Weighted clusters for the spin-1/2 ring-exchange model on the doubled CdSO₄ net, J = (1, 1, 0.3), K = 0.3

Spins 1/2 sit on the infinite doubled CdSO₄ net (two copies, or layers, joined site by site). Its 3D cell has four sites (A1 to A4), and A1(1,0,0) is A1 shifted by (1,0,0) cells. Each cell's ten bonds form three symmetry classes:
class 1, J₁ = 1: A1–A1(1,0,0), A2–A2(0,1,0), A3–A3(0,1,0), A4–A4(1,0,0) (in a layer, making chains)
class 2, J₂ = 1: A1–A2, A1–A2(0,0,1), A3–A4, A3–A4(0,0,−1) (in a layer, making chains)
class 3, J₃ = 0.3: A1–A4, A2–A3 (rungs, making dimers)
H = Σ J Sᵢ·Sⱼ + K Σ R counts each bond once, with K = 0.3 and ħ = 1. Each cell has a term R on the rings A1–A1(1,0,0)–A4(1,0,0)–A4 and A2–A2(0,1,0)–A3(0,1,0)–A3. It is the cyclic permutation of the four spins plus its inverse. Bound the ground-state energy per site, e.

Bounds are rounded outwards (lower ones down, upper ones up). Unless stated otherwise, gaps and percentages come from the printed numbers.

Let c₁, c₂, c₃ be the means of ⟨S·S⟩ over each class and r that of ⟨R⟩ over the rings. Then e = c₁ + c₂ + 0.15 c₃ + 0.15 r. One bond has S·S = −3/4, 1/4 at total spin 0, 1, with levels −0.75, 0.25 in classes 1 and 2; −0.225, 0.075 in class 3. R lies between −2 and 2. Term by term, e ≥ −2 × 0.75 − (1/2) × 0.225 − (1/2) × 0.6 = −1.9125.

Any state bounds e from above. These repeat a unit along the given cell vectors, perhaps with commuting or disjoint gates on top, so that interval arithmetic can evaluate them on the infinite lattice.
optimized unit | repeated by | e ≤
eight unentangled spins | (1,1,0) (1,−1,0) (0,0,1) | −0.5375 + 10⁻⁶
one 16-site cluster | (2,0,0) (0,2,0) (0,0,1) | −0.6175
one 16-site cluster joined by four 4-site gates | (2,0,0) (0,2,0) (0,0,1) | −0.6652

For Anderson's cluster bound, spread one cell's total couplings, 4 for c₁, 4 for c₂, 0.6 for c₃ and 0.6 for r, over the matching terms in a cluster, to make an operator W. Averaged over its symmetry copies, ⟨W⟩ = 4e in the ground state, so e ≥ λ/4 for its lowest eigenvalue λ. The weights can be tuned, and other terms added with weights that cancel over equivalent places, since neither changes that average. These are five of 38 clusters tried with tuned weights, each the best trade-off of bound and simplicity in its size range, except III, picked as a weaker contrast:
I, A1 with its five neighbours and two further sites: A1, A4, A1(1,0,0), A1(−1,0,0), A2, A2(0,0,1), A4(1,0,0), A4(−1,0,0)
II, a class-3 bond with its eight neighbours: A1, A4, A1(1,0,0), A1(−1,0,0), A4(1,0,0), A4(−1,0,0), A2, A3, A2(0,0,1), A3(0,0,1)
III, a hexagon with six of its 18 neighbours: A1, A2, A1(0,0,−1), A1(1,0,−1), A2(1,0,0), A1(1,0,0), A3, A3(1,0,0), A4, A4(1,0,0), A4(0,0,−1), A4(1,0,−1)
IV, A1 with its five neighbours and seven further sites: A1, A1(−1,0,0), A1(1,0,0), A2, A2(0,0,1), A4, A4(−1,0,0), A4(1,0,0), A3, A3(0,0,1), A1(−2,0,0), A2(−1,0,0), A2(−1,0,1)
V, a square with its twelve neighbours: A1, A4, A4(1,0,0), A1(1,0,0), A1(−1,0,0), A4(−1,0,0), A1(2,0,0), A4(2,0,0), A2, A3, A2(1,0,0), A2(0,0,1), A3(1,0,0), A3(0,0,1), A2(1,0,1), A3(1,0,1)

The table has certified lower bounds on e, with the number of free weights in brackets. The gap is from a row's best bound to the best trial state's energy, relative to 0.7027, that state's depth below the infinite-temperature energy 0.0375.
cluster | sites | bonds by class | equal weights | tuned weights | added pair terms | added four-site terms | gap | seconds
I | 8 | 4+2+3 | −0.9221 | −0.8171 (2) | −0.8157 (4) | −0.8154 (12) | 21% | 0.3
II | 10 | 4+4+5 | −0.8429 | −0.8098 (2) | none free | none free | 21% | 0.6
III | 12 | 4+8+6 | −0.9734 | −0.9703 (1) | none free | none free | 43% | 0.4
IV | 13 | 5+6+5 | −0.8355 | −0.8015 (10) | −0.7833 (33) | not run | 17% | 5
V | 16 | 6+8+8 | −0.8220 | −0.7850 (4) | −0.7796 (7) | not run | 16% | 13
On V, tuned weights close 24% of the gap from −0.8220 and added pair terms 3.4%. The 10 sites of II beat the 12 of III by 0.1605.

Number the sites of V from 1 to 16. Each row's terms share its weight evenly.
for | terms | equal weight | mean in a ground state of that W | tuned weight
c₁ | 1–4, 2–3 | 4/3 | −0.242 | 2.1
c₁ | 1–5, 2–6, 3–8, 4–7 | 8/3 | −0.374 | 1.9
c₂ | 1–9, 1–12, 2–10, 2–14, 3–13, 3–16, 4–11, 4–15 | 4 | −0.375 | 4
c₃ | 1–2, 3–4 | 0.15 | −0.110 | 0.9
c₃ | 5–6, 7–8 | 0.15 | −0.296 | −0.1
c₃ | 9–10, 11–13, 12–14, 15–16 | 0.3 | −0.314 | −0.2
r | 1–4–3–2 | 0.2 | −0.323 | 0.3
r | 4–7–8–3, 5–1–2–6 | 0.4 | −0.622 | 0.3
Equal weights let c₁ be −0.374 on 1–5 but −0.242 on the equivalent 1–4. Tuning gives these two terms the weights 0.48 and 1.1, and both means become −0.325 in a mixture of the tuned W's lowest states. For total Sᶻ = 0, 1, 2, 3, 4, W's lowest levels are −3.1408, −3.1260, −3.0957, −3.0497, −2.9795, and no other sector goes below the least of them. With these rounded weights, interval Cholesky factorization proves W ≥ −3.1409, so e ≥ −0.7853. The table's −0.7850 comes from a separate certificate, with the weights tuned to seven decimals.

That optimum still tells apart operators that the lattice makes equivalent. Added terms equalize the sets (a) and (b) in turn, each the best of up to four tried, using two of the three further free weights.
set | added terms | mean just before its turn | weight
(a) | S·S on 1–13, 1–16, 2–11, 2–15, 3–9, 3–12, 4–10, 4–14 | −0.137 | 0.46
(a) | S·S on 5–10, 5–14, 6–9, 6–12, 7–13, 7–16, 8–11, 8–15 | −0.228 | −0.46
(b) | S·S on 1–11, 1–15, 2–13, 2–16, 3–10, 3–14, 4–9, 4–12 | 0.233 | −0.43
(b) | S·S on 5–9, 5–12, 6–10, 6–14, 7–11, 7–15, 8–13, 8–16 | 0.238 | 0.43
The eight earlier weights are now 1.99, 2.01, 4, 0.7, 0.06, −0.16, 0.29, 0.31. With this rounding, W ≥ −3.1185, so e ≥ −0.7797, a gain of 0.0056. With unrounded weights, the two steps bring 93% and 7% of the gain. The table's −0.7796 comes from a separate certificate, with all seven free weights tuned to seven decimals.

The best lower bound is the table's entry for V with added pair terms, whose certificate isn't printed. So −0.7796 ≤ e ≤ −0.6652, which is 0.1277 to 0.2421 below the unentangled state's −0.5375. Diagonalizing 16 sites with periods (1,1,0) (1,−1,1) (1,−1,−1) gives an uncertified −0.7688.
uncertified mean | optimum of cluster V | best trial state | difference × coefficient in e
c₁ | −0.3261 | −0.3206 | 0.0055
c₂ | −0.3769 | −0.3020 | 0.0749
c₃ | −0.1197 | −0.1963 | −0.0115
r | −0.3909 | −0.0878 | 0.0455
The last column adds up to 0.1144, which is cluster V's gap.

Retuning cluster IV, without added terms, at other values of K gives these bounds, beside its uncertified means:
K | e ≥ | c₁ | c₂ | c₃ | r
−0.3 | −0.8220 | −0.37 | −0.31 | −0.26 | 0.65
−0.1 | −0.7738 | −0.37 | −0.35 | −0.20 | 0.30
0.1 | −0.7642 | −0.36 | −0.38 | −0.17 | −0.12
0.5 | −0.8895 | −0.30 | −0.29 | −0.16 | −1.11
0.7 | −1.0192 | −0.28 | −0.21 | −0.14 | −1.45
1.1 | −1.3459 | −0.23 | −0.13 | −0.12 | −1.77
Used as a trial state at another K, the original ground state has energy e + (0.5 r)(K − 0.3), which can't be below that row's bound. Since e ≤ −0.6652, K = 1.1 gives r ≥ (−1.3459 + 0.6652)/0.4 ≥ −1.702 and K = −0.3 gives r ≤ (−0.8220 + 0.6652)/(−0.3) ≤ 0.523.